Casimir bounds for Mn₄Ni₃ as a 7-site fragment of the triangular lattice

Sites 1, 2, 7 are Ni²⁺ (s = 1); sites 3, 4, 5, 6 are Mn²⁺ (s = 5/2). H = Σ J Sᵢ·Sⱼ over 7 bonds (model values, cm⁻¹):
J = 8 on 1–3, 2–6, 4–7, 5–7
J = 1 on 3–4, 4–5, 5–6
Bound E₀, the lowest of its 34,992 energies, by splitting H into solvable pieces.

Bounds are rounded outwards (lower ones down, upper ones up). Gaps, the slack and its shares come from the printed numbers.

If H is a sum of pieces, E₀ is at least the sum of their lowest eigenvalues. S(A) sums the spins on the sites A, so S(A)² = Σ s(s+1) + 2Σ Sᵢ·Sⱼ. Two such spins of sizes a and b, coupled to c (written a ⊗ b → c), have S(A)·S(B) = [c(c+1) − a(a+1) − b(b+1)]/2. Images are under (1 2)(3 6)(4 5).

Minimizing each bond, E₀ ≥ −4×8×1×(5/2 + 1) − 3×(5/2)×(5/2 + 1) = −138.25. That would need S₄·S(3,5,7) = −2×8.75 − 3.5 = −21, below its minimum −17.5.

A star is a site with some of its neighbours. A linear program shares the couplings among stars:
  0.5 S₄·S(3,5,7) ≥ −0.5×(5/2)×(6 + 1) = −8.75; likewise S₅·S(4,6,7)
  0.5 S₃·S(1,4) ≥ −0.5×(5/2)×(7/2 + 1) = −5.625; likewise S₆·S(2,5)
  7.5 S₇·S(4,5) ≥ −7.5×1×(5 + 1) = −45
  7.5 S₁·S₃ ≥ −7.5×1×(5/2 + 1) = −26.25; likewise S₂·S₆
Pairs in several pieces get their full J: 7.5 + 0.5 = 8 on 1–3, 4–7; 2×0.5 = 1 on 3–4, 4–5 (and pairs equivalent by symmetry). So E₀ ≥ −2×8.75 − 2×5.625 − 45 − 2×26.25 = −126.25. No weights do better: ⟨Sᵢ·Sⱼ⟩ = −3.5 on 1–3, 2–6; −7.75 on 3–4, 5–6; −6.75 on 4–5; −3 on 4–7, 5–7 obeys all such inequalities at this energy. But it makes S(4,5,7)² = 19.5 + 2×(−6.75 − 2×3) = −6, below its minimum 0.

Adding triangles:
  S₃·S(1,4) ≥ −(5/2)×(7/2 + 1) = −11.25; likewise S₆·S(2,5)
  0.5 S(4,5,7)² ≥ 0
  7 S₇·S(4,5) ≥ −7×1×(5 + 1) = −42
  7 S₁·S₃ ≥ −7×1×(5/2 + 1) = −24.5; likewise S₂·S₆
Pairs in several pieces get their full J: 7 + 1 = 8 on 1–3, 4–7 (and pairs equivalent by symmetry). Subtract the squares' s(s+1) terms, 1×8.75 + 0.5×2 = 9.75. So E₀ ≥ −2×11.25 − 42 − 2×24.5 − 9.75 = −123.25.

S(A)², S(B)² and S(A)·S(B) commute, so mixed pieces are solvable too, bonded or not:
  S₃·S(1,4) ≥ −(5/2)×(7/2 + 1) = −11.25; likewise S₆·S(2,5)
  8 S₇·S(4,5) + 0.5 S(4,5)² is least at 1 ⊗ 5 → 4: 8×(−6) + 0.5×30 = −33
  7 S₁·S₃ ≥ −7×1×(5/2 + 1) = −24.5; likewise S₂·S₆
Pairs in several pieces get their full J: 7 + 1 = 8 on 1–3 (and pairs equivalent by symmetry). Subtract the squares' s(s+1) terms, 1×8.75 = 8.75. So E₀ ≥ −2×11.25 − 33 − 2×24.5 − 8.75 = −113.25.

Any state's mean energy bounds E₀ from above. A collinear state with 3, 6, 7 down frustrates 4–5 and gives −4×20 − 2×6.25 + 6.25 = −86.25. In a coupled state Sᵢ acts as gᵢS(A) (projection theorem), with g = 1 at first. Joining A to B adds the energy K times the product S(A)·S(B), where K = Σ J gᵢgⱼ over the bonds between them:
  Align S(4,5) to 5: g = 1/2, inner bonds 1×6.25 = 6.25.
  S(4,5) with S₇, 5 ⊗ 1 → 4: product (20 − 30 − 2)/2 = −6, K = 2×8×(1/2) = 8, energy −48; g scales by (30 − 6)/20 = 6/5 and −1/5.
  S₂ with S₆, 1 ⊗ 5/2 → 3/2: product (3.75 − 2 − 8.75)/2 = −3.5, K = 8, energy −28; g scales by (2 − 3.5)/3.75 = −2/5 and 7/5.
  S₁ with S₃, 1 ⊗ 5/2 → 3/2: product (3.75 − 2 − 8.75)/2 = −3.5, K = 8, energy −28; g scales by (2 − 3.5)/3.75 = −2/5 and 7/5.
  S(1,3) with S(2,6), 3/2 ⊗ 3/2 → 3: product (12 − 3.75 − 3.75)/2 = 2.25, K = 0, energy 0; g scales by 1/2 and 1/2.
  S(1,2,3,6) with S(4,5,7), 3 ⊗ 4 → 1: product (2 − 12 − 20)/2 = −15, K = 2×1×(3/5)×(7/10) = 0.84, energy −12.6.
So E₀ ≤ 6.25 − 48 − 2×28 − 12.6 = −110.35, with S = 1.

method | certified E₀ | relative gap to −111.58
7 bonds | ≥ −138.25 | 24%
+ 11 stars | ≥ −126.25 | 13%
+ 1 triangle | ≥ −123.25 | 10%
5 pieces as above | ≥ −113.25 | 1.5%
SDP, ⟨O†O⟩ ≥ 0 for O linear in the spins (12 moments, <0.1 s) | ≥ −142.62 | 28%
SDP, O quadratic (135 moments, <0.1 s) | ≥ −111.73 | 0.13%
collinear | ≤ −86.25 | 23%
coupled | ≤ −110.35 | 1.1%
diagonalization (blocks ≤ 571, 0.3 s) | −111.59 to −111.58 | 0

Uncertified ⟨Sᵢ·Sⱼ⟩, averaged over images, in the ground state (coupled state in brackets): −3.49 (−3.50) on 1–3, −7.20 (−6.30) on 3–4, 5.55 (6.25) on 4–5, −2.93 (−3.00) on 4–7. The last split's slack, −111.58 + 113.25 = 1.67, divides among its pieces by how far their means in that state (from unrounded correlations) exceed their minima:
piece | mean | minimum | share with images
S₃·S(1,4) | −10.69 | −11.25 | 67%
8 S₇·S(4,5) + 0.5 S(4,5)² | −32.55 | −33 | 27%
7 S₁·S₃ | −24.454 | −24.5 | 6%

Diagonalization finds S = 1 for the ground state. It puts other total spins, led by 2, above −109.78, so at least 1.8 cm⁻¹ higher.